Bottom of the lowest band, from local energies, in a hexagonal lattice with plane group p3

A particle in the infinite continuum has H = −∇² + V, where

V = 0.4 C₁ + 0.2 C₂ + 0.2 C₃
C₁ = sin x − sin y − sin(x − y)
C₂ = sin(2x − y) − sin(x − 2y) − sin(x + y)
C₃ = cos 2x + cos 2y + cos(2x − 2y)

The coordinates are the phases bᵢ·r of the cell's reciprocal basis, so ∇² = ∂x² + ∂x∂y + ∂y², with energies in units of ħ²b₁²/2m. Reciprocal vectors G = (h, j) have integer entries, and |G|² = h² + hj + j². Bound the least energy E₀, which is measured from V's mean.

Bounds are rounded outwards (lower ones down, upper ones up). Percentages come from the printed numbers.

Term by term V ≥ −(0.4×3 + 0.2×3 + 0.2×3) = −2.4, and subdividing the cell proves V ≥ v = −1.34. To improve on E₀ ≥ −1.34, write H = (∇ + ∇S)†·(∇ + ∇S) + ε, with S real and periodic. Here ε = V + ∇²S − |∇S|² is the local energy of exp(−S). The first term is nonnegative and annihilates exp(−S), so min ε ≤ E₀ ≤ max ε (Barta).

Build S from C₁, C₂ and C₃. Each symmetrized wave C below has −∇²C = tC, so its coefficient in ∇Cᵢ·∇Cⱼ is that in CᵢCⱼ times (tᵢ + tⱼ − t)/2.

wave | t | size at most
C₁ | 1 | 3
C₂ | 3 | 3
C₃ | 4 | 3
C₄ = cos x + cos y + cos(x − y) | 1 | 3
C₅ = cos(2x − y) + cos(x − 2y) + cos(x + y) | 3 | 3
C₆ = cos(3x − y) + cos(2x − 3y) + cos(x + 2y) | 7 | 3
C₇ = sin(3x − y) − sin(2x − 3y) − sin(x + 2y) | 7 | 3
C₈ = cos(3x − 2y) + cos(2x + y) + cos(x − 3y) | 7 | 3
C₉ = sin(3x − 2y) − sin(2x + y) − sin(x − 3y) | 7 | 3
C₁₀ = cos 3x + cos 3y + cos(3x − 3y) | 9 | 3
C₁₁ = sin 3x − sin 3y − sin(3x − 3y) | 9 | 3
C₁₂ = cos(4x − 2y) + cos(2x − 4y) + cos(2x + 2y) | 12 | 3
C₁₃ = sin(4x − y) − sin(3x − 4y) − sin(x + 3y) | 13 | 3
C₁₄ = sin(4x − 3y) − sin(3x + y) − sin(x − 4y) | 13 | 3
C₁₅ = cos 4x + cos 4y + cos(4x − 4y) | 16 | 3

C₁² = 3/2 − C₄ + C₅ − (1/2) C₃, so |∇C₁|² = 3/2 − (1/2) C₄ − (1/2) C₅ + (1/2) C₃
C₁C₂ = −(1/2) C₆ + (1/2) C₈, so ∇C₁·∇C₂ = (3/4) C₆ − (3/4) C₈
C₁C₃ = −(1/2) C₁ − (1/2) C₇ + (1/2) C₉ + (1/2) C₁₁, so ∇C₁·∇C₃ = −C₁ + (1/2) C₇ − (1/2) C₉ − C₁₁
C₂² = 3/2 − C₅ + C₁₀ − (1/2) C₁₂, so |∇C₂|² = 9/2 − (3/2) C₅ − (3/2) C₁₀ + (3/2) C₁₂
C₂C₃ = −(1/2) C₇ − (1/2) C₉ + (1/2) C₁₃ + (1/2) C₁₄, so ∇C₂·∇C₃ = −(3/2) C₁₃ − (3/2) C₁₄
C₃² = 3/2 + C₃ + C₁₂ + (1/2) C₁₅, so |∇C₃|² = 6 + 2 C₃ − 2 C₁₂ − 2 C₁₅

For S = s₁C₁ + s₂C₂ + s₃C₃, ε has mean −1.5 s₁² − 4.5 s₂² − 6 s₃², and its terms include C₁ times 0.4 − s₁ + 2 s₁s₃, C₂ times 0.2 − 3 s₂ and C₃ times 0.2 − 4 s₃ − 0.5 s₁² − 2 s₃².

The coefficients 0.4, 1/15 and 0.05 would make ∇²S cancel V. Tuned for a term-by-term estimate, S = 0.22 C₁ + 0.066 C₂ + 0.043 C₃ gives
ε = −0.103296 + 0.19892 C₁ + 0.002 C₂ + 0.000102 C₃ + 0.0242 C₄ + 0.030734 C₅ − 0.02178 C₆ − 0.00946 C₇ + 0.02178 C₈ + 0.00946 C₉ + 0.006534 C₁₀ + 0.01892 C₁₁ − 0.002836 C₁₂ + 0.008514 C₁₃ + 0.008514 C₁₄ + 0.003698 C₁₅.
The waves add up to at most 1.1024 in size, so E₀ ≥ −1.206.

Tuned for the true minimum, S = 0.32 C₁ + 0.047 C₂ + 0.024 C₃ gives
ε = −0.1669965 + 0.09536 C₁ + 0.059 C₂ + 0.051648 C₃ + 0.0512 C₄ + 0.0545135 C₅ − 0.02256 C₆ − 0.00768 C₇ + 0.02256 C₈ + 0.00768 C₉ + 0.0033135 C₁₀ + 0.01536 C₁₁ − 0.0021615 C₁₂ + 0.003384 C₁₃ + 0.003384 C₁₄ + 0.001152 C₁₅.
At (π, π/2), ε ≈ −0.373, and subdivision proves −0.398 ≤ ε ≤ 0.32 everywhere.

Since min ε is concave in S, it can be maximized numerically, and then proved by subdivision. The listed waves join S in order of their terms' sizes in the last ε above. The shortfall is measured from the upper end of −0.28559 ≤ E₀ ≤ −0.28558, which Ritz's method and a Schur complement give in 445 fully symmetric functions (the ground state is positive, so it has that symmetry).

waves in S | rounded coefficients of C₁, C₂, C₃ | E₀ ≥ | relative shortfall | time
C₁, C₂ and C₃ | 0.32, 0.047, 0.024 | −0.397 | 39% | 43 ms
+ C₄, C₅ | 0.36, 0.049, 0.028 | −0.362 | 27% | 47 ms
+ C₆, C₈, C₁₁ | 0.39, 0.060, 0.030 | −0.312 | 9.3% | 59 ms
+ C₇, C₉, C₁₀, C₁₂, C₁₃, C₁₄, C₁₅ | 0.39, 0.057, 0.030 | −0.307 | 7.5% | 0.1 s
+ 15 more from the previous row's ε | 0.38, 0.057, 0.032 | −0.300 | 5.0% | 0.5 s

Second-order perturbation theory gives −0.4²×(3/2)/1 − 0.2²×(3/2)/3 − 0.2²×(3/2)/4 ≈ −0.2750, which is provably too high, by about 3.7% of |E₀|.

Scale V by λ, and compare the first row's bound and relative shortfall with those of the Schur complement on the 7 functions of least t, which lowers λV among the rest to a floor proved afresh for each λ. Barta's bounds use the unrounded coefficients.

λ | E₀ at most | floor of λV | rounded coefficients in S | Barta | Schur
0.25 | −0.01768169 | −0.335 | 0.098, 0.016, 0.010 | −0.0335 (89%) | −0.01768231 (0.0035%)
1 | −0.28558 | −1.34 | 0.32, 0.047, 0.024 | −0.397 (39%) | −0.28618 (0.21%)
4 | −2.79 | −5.36 | 0.85, 0.10, 0.041 | −2.95 (5.7%) | −2.92 (4.7%)
16 | −15.87 | −21.5 | 1.9, 0.19, 0.07 | −16.00 (0.82%) | −20.0 (26%)

Barta's bound is the higher only at λ = 16.